⁶⁹Se in the p3/2–f5/2–p1/2 shell model with a surface delta force

⁶⁹Se is modelled as six protons and seven neutrons outside an inert ⁵⁶Ni core, in the finite basis of the orbits 1p3/2, 0f5/2 and 1p1/2 at ε = 0, 0.8 and 1.1 MeV. They interact only through the surface delta force −4πA δ(Ω₁₂), with all radial integrals set to 1 and A = 0.4 MeV for pairs of isospin 0 and 0.25 MeV for isospin 1. Bound the ground-state energy E, the lowest of 80,115 levels.

Bounds are rounded outwards (lower ones down, upper ones up). Gaps come from the printed numbers, and each set of other percentages is rounded to sum to 100%, counting any unlisted rest.

Diagonal elements of the interaction V, in MeV:
p3/2–p3/2, J = 0…3: −0.50, −0.48, −0.10, −0.48
p3/2–f5/2, J = 1…4: −1.44, −0.57, −0.30, −0.57 (T = 0) and 0, −0.09, 0, −0.29 (T = 1)
p3/2–p1/2, J = 1, 2: −0.80, −0.48 (T = 0) and 0, −0.20 (T = 1)
f5/2–f5/2, J = 0…5: −0.75, −0.65, −0.17, −0.37, −0.07, −0.57
f5/2–p1/2, J = 2, 3: −0.32, −0.80 (T = 0) and −0.30, 0 (T = 1)
p1/2–p1/2, J = 0, 1: −0.25, −0.40
Between J = 0 pairs in p3/2, f5/2, p1/2, V ≈ [−0.50, −0.61, −0.35; −0.61, −0.75, −0.43; −0.35, −0.43, −0.25].

Average over all determinants of protons (p3/2)⁴ (f5/2)², neutrons (p3/2)⁴ (f5/2)³. Pair counts times means of the unrounded V, isospin 0 then 1, are 10·(−0.4800) + 18·(−0.1667) for p3/2–p3/2, 10·(−0.6000) + 30·(−0.1250) for p3/2–f5/2 and 3.5·(−0.5143) + 6.5·(−0.1500) for f5/2–f5/2. With Σε = 4, this centroid gives E ≤ −16.32.

H is the sum over 78 pairs of V + (ε₁ + ε₂)/12, whose lowest eigenvalues, with their (J, T), are at least −2.304 (1, 0), −1.407 (0, 1), −1.303 (1, 0) and −1.276 (2, 0). So E ≥ 78·(−2.304) ≥ −179.72. By Sasaki's bound one pair state holds at most (13 − 1)/2 = 6 pairs, so filling the multiplets gives E ≥ 18·(−2.304) + 18·(−1.407) + 18·(−1.303) + 24·(−1.276) ≥ −120.88.

Minimizing ⟨H⟩ over two-body density matrices that obey necessary conditions gives a lower bound. Coupled to good angular momentum, the matrix has 63 entries, with ⟨T²⟩ ≥ 3/4. D, Q and G require ⟨O†O⟩ ≥ 0 for O = aa, a†a† and a†a, and T1 and T2 require ⟨O†O + OO†⟩ ≥ 0 for a†a†a† and a†a†a, in blocks labelled by the rank and isospin of O. Where a row's optimum clearly violates a block not yet imposed, one is named.
conditions | blocks, largest size | E ≥ | gap | violated eigenvalue | time
D | 10, 5 | −131.23 | 1679% | G(1, 0): −6.1 | 30 ms
DQ | 20, 5 | −96.72 | 1145% | G(2, 0): −4.3 | 60 ms
DG | 22, 8 | −27.98 | 80% | Q(1, 0): −0.11 | 80 ms
DQG | 32, 8 | −27.53 | 74% | T1(1/2, 1/2): −0.26 | 80 ms
+T1 | 45, 22 | −26.64 | 60% | T2(5/2, 1/2): −0.14 | 0.2 s
+T2 | 60, 66 | −24.60 | 28% | – | 0.8 s
From above, Hartree–Fock (0.2 s) gives −21.15 and diagonalization (80,115 states, 12 s) gives −22.78. So −24.60 ≤ E ≤ −22.78 MeV, with the lower bound from the +T2 row, whose own certificate isn't printed. Gaps to that upper bound are shares of 6.46 MeV, the trial state's gain below the centroid.

In the trial state, the DQG certificate's squares make up its gap of 4.75 MeV (G 85%, Q 15%). Of its 12 G blocks, these matter most. Listed, from unrounded values, are the lowest eigenvalue at the DQ optimum, the MeV lost if the block is dropped, its squares' value in the trial state, and the main transitions in its leading square.
block | eigenvalue | loss | value | transitions
(2, 1) | −1.09 | 4.4 | 0.88 | 29% p1/2→p3/2, 25% f5/2→p1/2, 21% f5/2→p3/2
(1, 0) | −4.08 | 3.0 | 0.40 | 42% p3/2→p3/2, 33% f5/2→f5/2, 15% f5/2→p3/2
(1, 1) | −1.18 | 2.8 | 0.87 | 32% f5/2→p3/2, 25% p3/2→f5/2, 25% f5/2→f5/2
(3, 1) | −1.16 | 0.87 | 0.62 | 38% p1/2→f5/2, 24% f5/2→f5/2, 21% f5/2→p1/2
(3, 0) | −4.05 | 0.72 | 0.58 | 39% p1/2→f5/2, 20% f5/2→p3/2, 18% p3/2→f5/2
(2, 0) | −4.30 | 0.36 | 0.34 | 40% p1/2→p3/2, 20% p3/2→p1/2, 14% p3/2→f5/2
(4, 1) | −1.02 | 0.087 | 0.29 | 46% f5/2→p3/2, 34% p3/2→f5/2, 20% f5/2→f5/2
(0, 1) | 0.02 | 0.022 | 0.04 | 59% f5/2→f5/2, 41% p3/2→p3/2

The orbits' occupations (uncertified), and the number of pairs in the fullest J = 0 isotriplet, with I the total spin:
optimum | p3/2 | f5/2 | p1/2 | pairs | ⟨I²⟩
DQ | 4.74 | 6.29 | 1.97 | 37.73 | −538.2
DQG | 4.61 | 6.61 | 1.78 | 1.93 | 0.1
+T1 | 5.03 | 6.56 | 1.41 | 2.00 | 0.007
+T2 | 5.80 | 5.78 | 1.42 | 2.19 | 0.9
Hartree–Fock | 5.77 | 5.89 | 1.34 | 1.71 | 24.0
diagonalization | 5.61 | 6.03 | 1.36 | 1.93 | 3.8

With ⟨H⟩ ≤ −22.78 added, the last rung proves that the lowest state has, on average, 3.38 to 7.51 nucleons in p3/2, 3.53 to 8.27 in f5/2 and 0.17 to 3.35 in p1/2. So p3/2 holds at least 0.49 fewer than the 8 of simple filling.